Bottom of the lowest band, from local energies, in a face-centred orthorhombic lattice with space group F222

A particle in the infinite continuum has H = −∇² + V, where

V = 3 C₁ + 5 C₂
C₁ = cos x cos y cos z
C₂ = sin x sin y sin z

The coordinates are the phases bᵢ·r of the conventional cell's reciprocal basis, so ∇² = ∂x² + 1.5∂y² + 2∂z², with energies in units of ħ²b₁²/2m. Reciprocal vectors G = (h, j, l) have integer entries that are all even or all odd, and |G|² = h² + 1.5j² + 2l². Bound the least energy E₀, which is measured from V's mean.

Bounds are rounded outwards (lower ones down, upper ones up). Percentages come from the printed numbers.

Term by term V ≥ −(3×1 + 5×1) = −8, and subdividing the cell proves V ≥ v = −5.01. To improve on E₀ ≥ −5.01, write H = (∇ + ∇S)†·(∇ + ∇S) + ε, with S real and periodic. Here ε = V + ∇²S − |∇S|² is the local energy of exp(−S). The first term is nonnegative and annihilates exp(−S), so min ε ≤ E₀ ≤ max ε (Barta).

Build S from C₁ and C₂. Each symmetrized wave C below has −∇²C = tC, so its coefficient in ∇Cᵢ·∇Cⱼ is that in CᵢCⱼ times (tᵢ + tⱼ − t)/2.

wave | t | size at most
C₁ | 4.5 | 1
C₂ | 4.5 | 1
C₃ = cos 2x | 4 | 1
C₄ = cos 2y | 6 | 1
C₅ = cos 2z | 8 | 1
C₆ = cos 2x cos 2y | 10 | 1
C₇ = cos 2x cos 2z | 12 | 1
C₈ = cos 2y cos 2z | 14 | 1
C₉ = cos 2x cos 2y cos 2z | 18 | 1
C₁₀ = sin 2x sin 2y sin 2z | 18 | 1

C₁² = 1/8 + (1/8) C₃ + (1/8) C₄ + (1/8) C₅ + (1/8) C₆ + (1/8) C₇ + (1/8) C₈ + (1/8) C₉, so |∇C₁|² = 9/16 + (5/16) C₃ + (3/16) C₄ + (1/16) C₅ − (1/16) C₆ − (3/16) C₇ − (5/16) C₈ − (9/16) C₉
C₁C₂ = (1/8) C₁₀, so ∇C₁·∇C₂ = −(9/16) C₁₀
C₂² = 1/8 − (1/8) C₃ − (1/8) C₄ − (1/8) C₅ + (1/8) C₆ + (1/8) C₇ + (1/8) C₈ − (1/8) C₉, so |∇C₂|² = 9/16 − (5/16) C₃ − (3/16) C₄ − (1/16) C₅ − (1/16) C₆ − (3/16) C₇ − (5/16) C₈ + (9/16) C₉

For S = s₁C₁ + s₂C₂, ε has mean −0.5625 s₁² − 0.5625 s₂², and its terms include C₁ times 3 − 4.5 s₁ and C₂ times 5 − 4.5 s₂.

The coefficients 2/3 and 10/9 would make ∇²S cancel V. Tuned for a term-by-term estimate, S = 0.67 C₁ + 0.83 C₂ gives
ε = −0.6400125 − 0.015 C₁ + 1.265 C₂ + 0.075 C₃ + 0.045 C₄ + 0.015 C₅ + 0.0711125 C₆ + 0.2133375 C₇ + 0.3555625 C₈ − 0.135 C₉ + 0.6256125 C₁₀.
The waves add up to at most 2.8157 in size, so E₀ ≥ −3.456.

Tuned for the true minimum, S = 0.38 C₁ + 0.81 C₂ gives
ε = −0.45028125 + 1.29 C₁ + 1.355 C₂ + 0.15990625 C₃ + 0.09594375 C₄ + 0.03198125 C₅ + 0.05003125 C₆ + 0.15009375 C₇ + 0.25015625 C₈ − 0.28783125 C₉ + 0.346275 C₁₀.
Subdivision proves −1.663 ≤ ε ≤ 1.36 everywhere.

Since min ε is concave in S, it can be maximized numerically, and then proved by subdivision. The listed waves join S in order of their terms' sizes in the last ε above. The shortfall is measured from the upper end of −0.8806 ≤ E₀ ≤ −0.8805, which Ritz's method and a Schur complement give in 637 fully symmetric functions (the ground state is positive, so it has that symmetry).

waves in S | rounded coefficients of C₁, C₂ | E₀ ≥ | relative shortfall | time
C₁ and C₂ | 0.39, 0.81 | −1.663 | 89% | 61 ms
+ C₉, C₁₀ | 0.43, 0.97 | −1.261 | 43% | 0.3 s
+ C₃, C₇, C₈ | 0.46, 1.0 | −1.101 | 25% | 1.3 s
+ C₄, C₅, C₆ | 0.51, 1.0 | −1.027 | 17% | 2.5 s
+ 10 more from the previous row's ε | 0.55, 1.1 | −0.921 | 4.6% | 0.8 s
+ 20 more from the previous row's ε | 0.58, 1.1 | −0.895 | 1.6% | 1.5 s

The dual of the first row minimizes the energy over densities subject only to the uncertainty relation ⟨−∇²⟩ ≥ (81/16) ⟨C₁⟩²/⟨9/16 + (5/16) C₃ + (3/16) C₄ + (1/16) C₅ − (1/16) C₆ − (3/16) C₇ − (5/16) C₈ − (9/16) C₉⟩ and those for other mixtures of C₁ and C₂. These means are uncertified:

mean of | relaxed density | ground state
C₁ | 0 | −0.10
C₂ | −0.52 | −0.27
−∇² | 0.95 | 0.78

Second-order perturbation theory gives −3²×(1/8)/4.5 − 5²×(1/8)/4.5 ≈ −0.944444, which is provably too low, by about 7.3% of |E₀|.